An exciton moving across a magnetic field

An electron and a hole with mass ratio m_h/m_e = 1 have pseudomomentum K = 0.1 across a field B = 0.2, which puts their guiding centres K/B = 0.5 apart. In units with reduced mass and Coulomb coupling 1, their relative motion has H = ½p² + 0.005(x − 0.5)² + 0.005y² − 1/r. Enclose E, the second level with even parity under y → −y and even parity under z → −z, in the 3D continuum.

Bounds, including intermediate ones, are rounded outwards (lower ones down, upper ones up), and each ε up to which W ≥ 0 is proved is rounded down. Gaps and percentages come from the printed numbers.

Expanded, H = H₀ − 1/r with H₀ = ½p² + 0.005ρ² − 0.005x + 0.00125, where ρ² = x² + y². Its normal modes have Ω = 0.1 along x; Ω = 0.1 along y, and motion along z is free. So its spectrum in the sector starts at E₀ = 0.1.

Dropping the harmonic terms leaves the Coulomb level n = 2, so E ≥ −1/8. Giving 0.445p² to the attraction puts its level n = 2 at −0.125/0.89. Then H₀ − 0.445p² starts at 0.1·√0.11 ≥ 0.0331. Together, E ≥ −0.1074.

To prove E ≥ ε, show that H − ε has at most one negative eigenvalue. For a share t of the kinetic energy, write H − ε = [t(p² + λ²)/2 − 1/r] + W. The bracket is diagonal in the Sturmians, which are Coulomb functions with the common exponent λ and ⟨1/r⟩ = 1. Its entries are tλn − 1, with n = radial nodes + ℓ + 1, so only the first few are negative. If W ≥ 0, then W ≥ WP(PWP)⁻¹PW for any projector P (Aronszajn), and with P on a few Sturmians that leaves a finite matrix.

Now P takes all Sturmians with n ≤ N. The upper bound is Rayleigh–Ritz's in the same shells, with its own λ, and both are checked in interval arithmetic.
N | functions | λ | t | lower | upper | gap/binding | seconds, given λ
2 | 3 | 0.7 | 0.55 | −0.069 | −0.046 | 0.15 | 0.01
3 | 7 | 0.6 | 0.66 | −0.0626 | −0.0517 | 0.069 | 0.01
5 | 22 | 0.6 | 0.649 | −0.05771 | −0.05683 | 0.0056 | 0.02
7 | 50 | 1 | 0.283 | −0.057257 | −0.057152 | 6.7e-4 | 0.04
10 | 125 | 1 | 0.28 | −0.0571925 | −0.0571891 | 2.2e-5 | 0.05
14 | 308 | 0.8 | 0.41 | −0.057190389 | −0.057190345 | 2.8e-7 | 0.3
The binding energy obeys 0.157190345 ≤ E₀ − E ≤ 0.157190389, and relative gaps use its lower end. The earlier lower bounds fall short of the best upper one by 43% (free atom) and 32% (shared kinetic energy).

Keeping only the lowest angular momenta, at N = 10 and the same λ, with t searched afresh:
max ℓ | its weight in ψ at N = 14 (uncertified) | lower | upper
0 | 0.3835 | −0.18 | −0.030
1 | 0.5563 | −0.089 | −0.0522
2 | 0.0507 | −0.0625 | −0.0551
3 | 0.0064 | −0.05764 | −0.05654
4 | 0.0027 | −0.05736 | −0.05705

At N = 10 and λ = 1, a small t leaves more Sturmians with tλn < 1, and a large t makes W ≥ 0 fail sooner:
t | 1/(tλ) | W ≥ 0 is proved up to ε = | lower
0.03 | 33.3 | 0.0834 | none found
0.07 | 14.3 | 0.0614 | none found
0.2 | 5.00 | −0.0106 | −0.0571961
0.28 | 3.57 | −0.0552 | −0.0571925
0.56 | 1.79 | −0.2137 | −0.214

The best Ritz function's moments (uncertified) are ⟨1/r⟩ ≈ 0.320, ⟨x²⟩ ≈ 7.69, ⟨y²⟩ ≈ 3.86, ⟨z²⟩ ≈ 9.99 and ⟨x⟩ ≈ 1.84.

Other levels, bounded the same way:
sector | level | lower | upper | level − E ≥ | ≤
even in y, odd in z | 1 | −0.08444 | −0.08442 | −0.02725 | −0.02722
odd in y, even in z | 1 | −0.04971 | −0.04970 | 0.00748 | 0.00750
odd in y, odd in z | 1 | 0.06864 | 0.06865 | 0.12583 | 0.12585
even in y, even in z | 1 | −0.48918 | −0.48917 | −0.43199 | −0.43197

Varying K/B, which leaves E₀ the same:
K/B | binding at least | at most
0.05 | 0.15087 | 0.15088
0.3 | 0.15441 | 0.15442
0.5 | 0.15719 | 0.15720
0.65 | 0.15914 | 0.15915